Casimir inequalities for the spin-(½, 5/2) Heisenberg comb

Each cell n ∈ ℤ has spins aₙ and bₙ of lengths ½ and 5/2 (ħ = 1), and

H = Σₙ [aₙ·aₙ₊₁ − aₙ·bₙ].

Bound the ground-state energy per cell, e, in exact rationals by adding angular momenta.

Bounds and percentage ranges are rounded outwards (lower ends down, upper ends up). The gap and percentages come from the printed bounds.

Averaged over n, let x = ⟨aₙ·aₙ₊₁⟩ and y = ⟨aₙ·bₙ⟩, so that e = x − y. A block here is two groups of spins, with one coupling inside each and one between them. The pairs in a group of total length A add up to [A(A + 1) − Σs(s + 1)]/2, and groups of lengths A ≥ B have a scalar product in [−B(A + 1), AB]. A block's lowest level is a linear inequality on the means, and a linear program combines these.

Single bonds give x ≥ −3/4 and y ≤ 5/4, so e ≥ −3/4 − 5/4 = −2.

Blocks of three spins:
- a₂·(a₁ + a₃) ≥ −½×(1 + 1), so x ≥ −1/2 (the last optimum had −3/4).
Then e = x − y ≥ −1/2 − 5/4 = −7/4 = −1.75. An optimal point is x = −1/2, y = 5/4. Such blocks of four, five or six gain nothing in x and y alone.

All two-group blocks of up to six among seven consecutive spins (ordered a₁, b₁, a₂, …), with 10 unknowns, stay at −7/4.

From above, take products of blocks in which two groups at full length are coupled to their least total spin. The projection theorem gives the moments, and a bond between blocks has their product. Periods of 1, 2, 3 and 4 cells were searched.
- Single spins, repeated every two cells: point a₁, b₁ up and a₂, b₂ down. Then x = −1/4 and y = 5/4, so e ≤ −3/2 = −1.5.
- Pairs: nothing lower was found.
- Up to five spins: nothing lower was found.

Numerically, locally translation-invariant density matrices on 7 spins certify e ≥ −1.5704 (1 s for the best cluster tried), and a matrix-product state of bond dimension 32 certifies e ≤ −1.5608 (2 s). The gap between the rational bounds −7/4 and −3/2 is 0.250, about 16% of |e| ≈ 1.5608. By the numerical bounds, the rational lower bound's own error is 71 to 76% of that gap.

The matrix-product state has x = −0.335 and y = 1.226 (uncertified). Its excess over −7/4 is the sum of each inequality's slack times its multiplier:

inequality | slack | multiplier | product
x ≥ −1/2 | 0.165 | 1 | 0.165
y ≤ 5/4 | 0.024 | 1 | 0.024

These products, from the rounded means, add up to 0.189.